An electron on a dipole of charges ±1 at a separation of 1 in a magnetic field of 2, m = −1: a moment bootstrap for the energy, and which identities to add

An electron moves around two fixed point charges on the z axis: A, of charge 1, at z = −0.5, and B, of charge −1, at z = 0.5. Its distances are a from A, b from B and ρ from the axis. A magnetic field of strength 2 is parallel to z. In the symmetric gauge, and with spin left out, it adds 2²/8 times the squared distance from the axis, and 2/2 times the angular momentum about it. E is the lowest level with angular momentum −1 about the z axis. In atomic units, without the constant Coulomb energy between A and B,
  H = −∇²/2 + V, with V = −1/a + 1/b − 1 + ρ²/2.
A large variational calculation gives E ≈ 0.92648 (computed), and the continuum for this symmetry starts at 1. The task is to prove a lower bound without a basis set.

Use the prolate spheroidal coordinates λ = a + b and μ = a − b, and let p = λ² − μ², so that λ ≥ 1, −1 ≤ μ ≤ 1 and V = (1 − μ²)(λ² − 1)/8 − 1 + 4μ/p. The lowest state is unique and has no nodes beyond those that its symmetry forces, so it is χ times a function of λ and μ, where χ = x − iy. As ∇²χ = 0, ∇²(χf) = χΔf, where Δf = ∇²f + 2∇χ·∇f/χ. Then
  |∇λ|² = 4(λ² − 1)/p, |∇μ|² = 4(1 − μ²)/p, ∇λ·∇μ = 0, Δλ = 16λ/p, Δμ = −16μ/p.

Let ψ be the lowest state, ⟨X⟩ the mean of X with weight |ψ|², and g = ∇ ln(ψ/χ). For any function f, ⟨f(H − E)⟩ = 0, which after integrating by parts reads
  ⟨f|g|²/2 + f(V − E) − Δf/4⟩ = 0.
For any vector field Y, integrating by parts gives
  ⟨Y·g + div Y/2⟩ = 0,
where div includes the weight |χ|², so that div(h∇v) = ∇h·∇v + hΔv. Here Y and ∇f must stay bounded near the charges, have no jumps, and grow at most like a power, so that no boundary term is left. The bootstrap keeps a few of these identities, forgets that they come from a wave function, and allows any probability distribution of the configuration and of g that satisfies them. The bound is the lowest energy of any allowed distribution. An identity that this distribution already satisfies can't improve it alone. One that it violates may not either, if other distributions tie with it. To prove a bound, add the identities with multipliers, so that f and Y become sums. Completing the square in g gives
  ⟨f(V − E) − Δf/4 + div Y/2 − |Y|²/(2f)⟩ ≤ 0, provided that f ≥ 0.
So if the function in these brackets is nowhere negative with E₀ in place of E, then (E − E₀)⟨f⟩ ≥ 0, and E ≥ E₀. “Proved” means that this was verified rigorously for all configurations by Bernstein subdivision. Proved bounds are rounded down, and the gaps and their percentages come from the bounds and E as printed. Limits are for ε → 0⁺, and a vanishing probability can still add to a mean that is large there. The distributions are rounded, so they meet even the kept identities only to within about 3% of their terms.

Each round scans a list of 28 simple identities for single additions, taking each f with its matching Y. It also looks for groups, by adding all the identities up to some degree and, if they gain, dropping the least useful in turn. It sets aside additions that gain too little, are numerically doubtful, or would bring more than 6 new identities or 17 in all. Of the rest it keeps the one with the largest estimate of ln(old gap/new gap)/(n + 1), even if another has a better bound. Here n is the number of identities added, and the gap is to the computed E. Any other additions shown are picked afterwards, and only if their bounds are worse and don't nearly tie. The tests on the distributions also come afterwards, and play no part in the choice.

Start with (1) and (2):
  (1) f = 1: ⟨|g|²⟩/2 + ⟨(1 − μ²)(λ² − 1)⟩/8 − 1 + 4⟨μ/p⟩ − E = 0.
  (2) Y = ∇λ: ⟨∇λ·g⟩ + 8⟨λ/p⟩ = 0.
With f = 1 and Y = 0.5∇λ, E ≥ −1.5 is proved, which leaves a gap of 2.4 to the computed E.
The allowed distribution with the lowest energy is about this one (computed), which no wave function has:
  probability 1 at λ = 1000, μ = 1 (on the axis, 500 from B), with g = −0.5∇λ
  probability 0.5ε at λ = 1, μ = ε − 1 (at A), with g = −0.5∇λ

Round 1. Some of the candidate identities, tested on this distribution with E = −1.5:
  (3) Y = ∇μ: ⟨∇μ·g⟩ − 8⟨μ/p⟩ = 0.
    Here the left side is 0 + 2.00 ≈ 2.00.
  (4) Y = μ∇λ: ⟨μ∇λ·g⟩ + 8⟨λμ/p⟩ = 0.
    Here the left side is −2.00 − 1.99 ≈ −3.99.
  (5) Y = λ²μ∇μ: ⟨λ²μ∇μ·g⟩ + 2⟨λ²/p⟩ − 10⟨λ²μ²/p⟩ = 0.
    Here the left side is 0 + 2.5 − 12.5 ≈ −10.0.
  (6) Y = λμ∇μ: ⟨λμ∇μ·g⟩ + 2⟨λ/p⟩ − 10⟨λμ²/p⟩ = 0.
    Here the left side is 0 + 0.50 − 2.51 ≈ −2.01.
  (7) f = μ: ⟨μ|g|²⟩/2 + 4⟨μ/p⟩ + 4⟨μ²/p⟩ + ⟨μ(1 − μ²)(λ² − 1)⟩/8 − ⟨μ⟩ − E⟨μ⟩ = 0.
    Here the left side is 0.50 − 1.00 + 1.00 + 0 − 1.00 + 1.50 ≈ 1.00.
Adding identities to those kept so far would give (computed):
  (3): E ≥ −1.00
  (4): no gain (meaning under about 1% of what is left to gain)
  (5): E ≥ 0.34
  (6): E ≥ −1.09
  (4) and (7): E ≥ −1.19
Keep (5). With f = 1 and Y = 0.57∇λ − 0.25λ²μ∇μ, E ≥ 0.33 is proved, which leaves a gap of 0.60.

Round 2. Some of the candidate identities:
  (8) Y = μ²∇λ: ⟨μ²∇λ·g⟩ + 8⟨λμ²/p⟩ = 0.
  (9) Y = μ∇μ: ⟨μ∇μ·g⟩ + 2⟨1/p⟩ − 10⟨μ²/p⟩ = 0.
  (10) f = λ: ⟨λ|g|²⟩/2 − 4⟨λ/p⟩ + ⟨λ(1 − μ²)(λ² − 1)⟩/8 − ⟨λ⟩ + 4⟨λμ/p⟩ − E⟨λ⟩ = 0.
  (11) Y = λ∇λ: ⟨λ∇λ·g⟩ + 10⟨λ²/p⟩ − 2⟨1/p⟩ = 0.
Adding identities to those kept so far would give (computed):
  (3): no gain
  (3), (6) and (8): E ≥ 0.64
  (9): E ≥ 0.39
  (10) and (11): no gain
  (4): no gain
Keep (3), (6) and (8). Leaving one of them out would give, for example (computed):
  (3) and (6) alone: E ≥ 0.55
  (3) and (8) alone: E ≥ 0.52
With f = 1 and Y = (0.7 − 0.3μ²)∇λ + (0.68 + 0.44λμ − 0.25λ²μ)∇μ, E ≥ 0.62 is proved, which leaves a gap of 0.31.

Round 3. Some of the candidate identities:
  (12) Y = λμ²∇λ: ⟨λμ²∇λ·g⟩ + 10⟨λ²μ²/p⟩ − 2⟨μ²/p⟩ = 0.
  (13) Y = λ²∇μ: ⟨λ²∇μ·g⟩ − 8⟨λ²μ/p⟩ = 0.
Adding identities to those kept so far would give (computed):
  (4), (9), (10), (11) and (12): E ≥ 0.864
  (10) and (11): no gain
  (13): no gain
Keep (4), (9), (10), (11) and (12). Leaving one of them out would give, for example (computed):
  (4), (9), (10) and (11) alone: no gain
  (4), (9), (10) and (12) alone: no gain
With f = 1 and Y = (0.044 + 0.247λ + 0.06μ + 0.15μ² − 0.247λμ²)∇λ + (0.57 + 0.2μ + 0.2λμ − 0.249λ²μ)∇μ, E ≥ 0.857 is proved, which leaves a gap of 0.069.

Round 4. Some of the candidate identities:
  (14) f = λ²: ⟨λ²|g|²⟩/2 − 2⟨(λ² − 1)/p⟩ − 8⟨λ²/p⟩ + ⟨λ²(1 − μ²)(λ² − 1)⟩/8 − ⟨λ²⟩ + 4⟨λ²μ/p⟩ − E⟨λ²⟩ = 0.
  (15) Y = λ²∇λ: ⟨λ²∇λ·g⟩ + 12⟨λ³/p⟩ − 4⟨λ/p⟩ = 0.
  (16) Y = λ∇μ: ⟨λ∇μ·g⟩ − 8⟨λμ/p⟩ = 0.
  (17) Y = μ²∇μ: ⟨μ²∇μ·g⟩ + 4⟨μ/p⟩ − 12⟨μ³/p⟩ = 0.
Adding identities to those kept so far would give (computed):
  (14) and (15): no gain
  (7): no gain
  (7), (13), (16) and (17): E ≥ 0.900
Keep (7), (13), (16) and (17). Leaving one of them out would give, for example (computed):
  (7), (16) and (17) alone: E ≥ 0.876
  (7), (13) and (16) alone: E ≥ 0.894
With f = 1 − 0.3μ and Y = (0.0271 + 0.236λ − 0.082μ + 0.183μ² − 0.236λμ²)∇λ + (0.293 − 0.06λ + 0.02μ + 0.075λ² + 0.23λμ − 0.1μ² − 0.25λ²μ)∇μ, E ≥ 0.899 is proved, which leaves a gap of 0.027.

Round 5. Some of the candidate identities:
  (18) Y = λμ²∇μ: ⟨λμ²∇μ·g⟩ + 4⟨λμ/p⟩ − 12⟨λμ³/p⟩ = 0.
  (19) Y = μ³∇λ: ⟨μ³∇λ·g⟩ + 8⟨λμ³/p⟩ = 0.
  (20) f = λ³: ⟨λ³|g|²⟩/2 − 6⟨λ(λ² − 1)/p⟩ − 12⟨λ³/p⟩ + ⟨λ³(1 − μ²)(λ² − 1)⟩/8 − ⟨λ³⟩ + 4⟨λ³μ/p⟩ − E⟨λ³⟩ = 0.
  (21) Y = λ³∇λ: ⟨λ³∇λ·g⟩ + 14⟨λ⁴/p⟩ − 6⟨λ²/p⟩ = 0.
  (22) Y = λμ∇λ: ⟨λμ∇λ·g⟩ + 10⟨λ²μ/p⟩ − 2⟨μ/p⟩ = 0.
  (23) f = λμ: ⟨λμ|g|²⟩/2 + 4⟨λμ²/p⟩ + ⟨λμ(1 − μ²)(λ² − 1)⟩/8 − ⟨λμ⟩ − E⟨λμ⟩ = 0.
Adding identities to those kept so far would give (computed):
  (18): E ≥ 0.9040
  (18) and (19): E ≥ 0.9130
  (19): no gain
  (20) and (21): E ≥ 0.9002
  (22): no gain
  (22) and (23): no gain
  (14) and (15): no gain
Keep (18) and (19). With f = 1 − 0.08μ and Y = (0.0272 + 0.242λ + 0.124μ + 0.17μ² − 0.242λμ² − 0.14μ³)∇λ + (0.38 + 0.12λ + 0.2μ + 0.02λ² + 0.2λμ + 0.07μ² − 0.2495λ²μ − 0.14λμ²)∇μ, E ≥ 0.912 is proved, which leaves a gap of 0.014.

With 17 identities, the gap is 0.60% of the first one, and 20% of the binding energy.